Partition function of an Ising antiferromagnet on a prism over a 6-gon

Spins σ = ±1 on sites a to l have H = −ΣJσσ′ over 18 bonds.
J = −1: af, bh, cd, ci, de, ek, fl, gh, ij, jk, kl
J = −2: ab, ag, bc, dj, ef, gl, hi
Bound ln Z at kT = 2.

Bounds are rounded outwards (lower ones down, upper ones up), and the gaps between them come from the printed numbers.

As a trial state, keep only the tree ab, ag, bc, bh, de, dj, ef, ek, fl, gl, hi. Correlations multiply along it, with t₁ = tanh(1/2) = 0.4621 and t₂ = tanh(1) = 0.7616, so the other bonds' J⟨σσ⟩ are: af via gl, t₁t₂²; cd via baglfe, t₁²t₂⁵; ci via bh, t₁t₂²; gh via ab, t₁t₂²; ij via hbaglfed, t₁³t₂⁶; jk via de, t₁²t₂; kl via ef, t₁²t₂. Gibbs–Bogoliubov adds (2t₁²t₂ + 3t₁t₂² + t₁²t₂⁵ + t₁³t₂⁶)/T to 12 ln 2 + 7 ln cosh(1) + 4 ln cosh(1/2), so ln Z ≥ 12.436. Retuning the tree's correlations gives 13.389, with fl moving most, to −0.98.

If a random tree contains each bond with probability ρ, then H is the mean of tree models with couplings J/ρ, and convexity bounds ln Z from above. With the two trees
ab, ag, bh, cd, de, dj, ek, fl, gl, hi, ij
af, ag, bc, ci, dj, ef, gh, gl, hi, jk, kl
equally likely, ln Z ≤ 12 ln 2 + (3/2) ln cosh(2) + (19/2) ln cosh(1) ≤ 14.427. Weighting all spanning trees by Π|J| makes ρ = |J| times the effective resistance: it runs from about 0.47 on bh to about 0.76 on ef. The unrounded values give 14.366.

Any n sites can hold Σρ ≤ n − 1, and within that limit the best ρ evens out |J|/ρ. The densest part is the whole graph, with Σ|J| = 25 for eleven tree bonds. So ln Z ≤ 12 ln 2 + 11 ln cosh(25/22) ≤ 14.272, whatever the signs.

Splitting Z by the relative signs of some spins merges them into one, which feels the sum of their fields. Each line bounds one branch's ln Z with its own best ρ, after any constant ΣJσσ′/T among the merged spins.
a = l: field −2b − 2f − 4g − k; 11 ln 2 + ln cosh(2) + 9 ln cosh(7/6) ≤ 14.0443
a = −l: field −2b + k; 11 ln 2 + 9 ln cosh(1) + ln cosh(1/2) ≤ 11.6488
a = l = e: field −2b − d − 4f − 4g − 2k; 10 ln 2 + 2 ln cosh(2) + 7 ln cosh(17/14) ≤ 13.821
a = l = −e: field −2b + d − 4g; 10 ln 2 + ln cosh(2) + 6 ln cosh(7/6) + ln cosh(1/2) ≤ 11.774
a = −l = e: field −2b − d − 2f; 10 ln 2 + 6 ln cosh(13/12) + ln cosh(1) + 2 ln cosh(1/2) ≤ 10.598
a = −l = −e: field −2b + d + 2f + 2k; 10 ln 2 + 7 ln cosh(8/7) + ln cosh(1) + ln cosh(1/2) ≤ 11.312
a = l = e = c: field −4b − 2d − 4f − 4g − i − 2k; 9 ln 2 + 3 ln cosh(2) + 5 ln cosh(13/10) ≤ 13.606
a = l = e = −c: field −4f − 4g + i − 2k; 9 ln 2 + 2 ln cosh(2) + 5 ln cosh(1) + ln cosh(1/2) ≤ 11.178
a = l = −e = c: field −4b − 4g − i; 9 ln 2 + 2 ln cosh(2) + 2 ln cosh(5/4) + ln cosh(1) + 2 ln cosh(1/2) ≤ 10.834
a = l = −e = −c: field 2d − 4g + i; 9 ln 2 + ln cosh(2) + 4 ln cosh(9/8) + 2 ln cosh(1/2) ≤ 9.932
a = −l = e = c: field −4b − 2d − 2f − i; 9 ln 2 + ln cosh(2) + 4 ln cosh(9/8) + ln cosh(1) + 2 ln cosh(1/2) ≤ 10.366
a = −l = e = −c: field −2f + i; 9 ln 2 + 3 ln cosh(1) + 5 ln cosh(1/2) ≤ 8.141
a = −l = −e = c: field −4b + 2f − i + 2k; 9 ln 2 + ln cosh(2) + 6 ln cosh(1) + ln cosh(1/2) ≤ 10.287
a = −l = −e = −c: field 2d + 2f + i + 2k; 9 ln 2 + 3 ln cosh(7/6) + 3 ln cosh(1) + 2 ln cosh(1/2) ≤ 9.479
The table sums Z over these branches and those of further splits, giving each its own retuned tree for the lower bound. The spins are picked greedily for the upper bound, in an untimed search. Gaps are relative to ln Z − 12 ln 2, which by enumeration is 5.304.
spins merged | ln Z ≥ | ln Z ≤ | gap | time
al | 13.478 | 14.132 | 12% | 0.1 s
ale | 13.527 | 14.045 | 9.8% | 0.2 s
alec | 13.574 | 13.847 | 5.1% | 0.2 s
alecj | 13.605 | 13.698 | 1.8% | 0.2 s
alecjh | 13.622 | 13.623 | 0.019% | 0.1 s

Of six rings of 4 bonds, none is frustrated. Enumeration gives the levels −25 (×2), −19 (×2), −17 (×22), −15 (×32), … and ln Z = 13.622. Bethe's choice ρ = 1 gives 12.675, which the bounds already show to be too low. At other temperatures, without branching, ln Z is bounded as follows.
T | tree ≥ | exact | reweighted ≤
8 | 8.56 | 8.62 | 8.76
4 | 9.35 | 9.57 | 10.01
1 | 25.69 | 25.70 | 25.81
1/2 | 50.69 | 50.69 | 50.70